The one-dimensional exponential model of H₄⁺

Three electrons on a continuous line repel by w(r) = exp(−r/3), in atomic units. Fixed nuclei of charges 1, 1, 1 and 1 at x = −4.25, −1.75, 0.25 and 4.25 attract each with v(x) = −exp(−|x + 4.25|/3) − exp(−|x + 1.75|/3) − exp(−|x − 0.25|/3) − exp(−|x − 4.25|/3). E is the lowest doublet. Nuclear repulsion is not included.

Bounds, including those on v, orbital energies and Onsager's cost, are rounded outwards (lower ones down, upper ones up). Gaps and the percentage recovered come from the printed numbers.

Cutting the line at ±12 with Neumann conditions can only lower E, and v ≥ −0.130 outside. With one, two or three electrons out there, their repulsion dropped and the rest bounded as below, the energy is at least −3.080 − 0.130 = −3.210, −1.831 − 2 × 0.130 = −2.091 or −3 × 0.130 = −0.390. So a lower bound for |x| < 12 holds on the whole line, up to −3.210.

At the nuclei, v(−4.25) = −1 − exp(−5/6) − exp(−1.5) − exp(−17/6) = −1.717, v(−1.75) = −exp(−5/6) − 1 − exp(−2/3) − exp(−2) = −2.083, v(0.25) = −exp(−1.5) − exp(−2/3) − 1 − exp(−4/3) = −2.000 and v(4.25) = −exp(−17/6) − exp(−2) − exp(−4/3) − 1 = −1.458. Inside the cuts, orbitals 1 to 5 have energies of at least −1.831, −1.519, −1.272, −1.099, −0.831. Dropping w gives E ≥ −2 × 1.831 − 1.519 = −5.181.

Onsager: w is positive definite, so the three electrons with countercharges 0.6, 0.8, 0.8 and 0.6 at −4.25, −1.75, 0.25 and 4.25 have energy ≥ 0, self-terms included. In place of their repulsion, v becomes −0.4 exp(−|x + 4.25|/3) − 0.2 exp(−|x + 1.75|/3) − 0.2 exp(−|x − 0.25|/3) − 0.4 exp(−|x − 4.25|/3), at a cost of ½(3 + 0.6² + 0.8² + 0.8² + 0.6²)w(0) + 0.64w(2) + 0.48w(2.5) + 0.48w(4) + 0.48w(4.5) + 0.48w(6) + 0.36w(8.5) ≤ 3.357. The new levels inside the cuts give E ≥ −2 × 0.457 − 0.364 − 3.357 = −4.635, recovering 42% of w's effect (about 1.29).

A preliminary trial state gives E ≤ −3.89. Bazley's inequality w ≥ P[P(w + c)⁻¹P]⁻¹P − c holds for any projection P and shift c > 0. If P keeps the orbital products with energy under the cutoff −3.89 + 3c, all others stay at or above −3.89, and a finite matrix gives the bound. Projected singly, the pairs in the orbitals (1,1,2), even or odd under exchange, would trade means for harmonic means:
pair | number | ⟨w⟩ | 1/⟨1/(w + 0.2)⟩ − 0.2
(1,1) even | 1 | 0.660 | 0.604
(1,2) odd | 1.5 | 0.522 − 0.114 ≈ 0.408 | 0.367
(1,2) even | 0.5 | 0.522 + 0.114 ≈ 0.636 | 0.573
First order is about −5.181 + 0.660 + 1.5 × 0.408 + 0.5 × 0.636 ≈ −3.591. The cutoff −3.29 keeps 69 doublets and gives −3.897. The best trial state's main configurations in the first eight orbitals have these uncertified weights.
orbitals | energy | in that matrix's lowest state | in the best trial state
(1,1,4) | −2 × 1.831 − 1.099 = −4.761 | 0.2714 | 0.2710
(1,1,2) | −2 × 1.831 − 1.519 = −5.181 | 0.2468 | 0.2444
(1,1,3) | −2 × 1.831 − 1.272 = −4.934 | 0.2047 | 0.2038
(1,2,3) | −1.831 − 1.519 − 1.272 = −4.622 | 0.1489 | 0.1497
(1,3,4) | −1.831 − 1.272 − 1.099 = −4.202 | 0.0444 | 0.0455
(1,2,4) | −1.831 − 1.519 − 1.099 = −4.449 | 0.0162 | 0.0162
(1,1,5) | −2 × 1.831 − 0.831 = −4.493 | 0.0161 | 0.0160
all others | – | 0.0515 | 0.0534

Rayleigh–Ritz with walls at ±12 gives upper bounds, and gaps are relative to w's effect, 1.29.
c | cutoff | Neumann states | lower | upper | gap | time
0.2 | −3.29 | 69 | −3.8970 | −3.8954 | 0.12% | 50 ms
0.5 | −2.39 | 216 | −3.89638 | −3.89569 | 0.053% | 90 ms
1 | −0.89 | 767 | −3.89608 | −3.89580 | 0.022% | 0.41 s
With fewer states, Neumann cuts at ±6 give −3.954 inside but only −4.046 outside, and walls there give −3.842. Neumann cuts at ±8 give −3.898 inside and −3.572 outside, and walls there give −3.894. Altogether −3.89608 ≤ E ≤ −3.89580.

Moving the four nuclei gives:
spacings | nuclear repulsion | that plus E
1.5, 1, 3 | 2.5490 | [−2.21842, −2.21782]
2, 1.5, 3.5 | 2.0286 | [−2.26911, −2.26868]
2.5, 2, 4 | 1.628894 | [−2.26719, −2.26690]
3, 2.5, 4.5 | 1.3181 | [−2.24413, −2.24385]
4, 3.5, 5.5 | 0.8799 | [−2.18322, −2.18310]
So along this path the total has a local minimum between (1.5, 1, 3) and (2.5, 2, 4).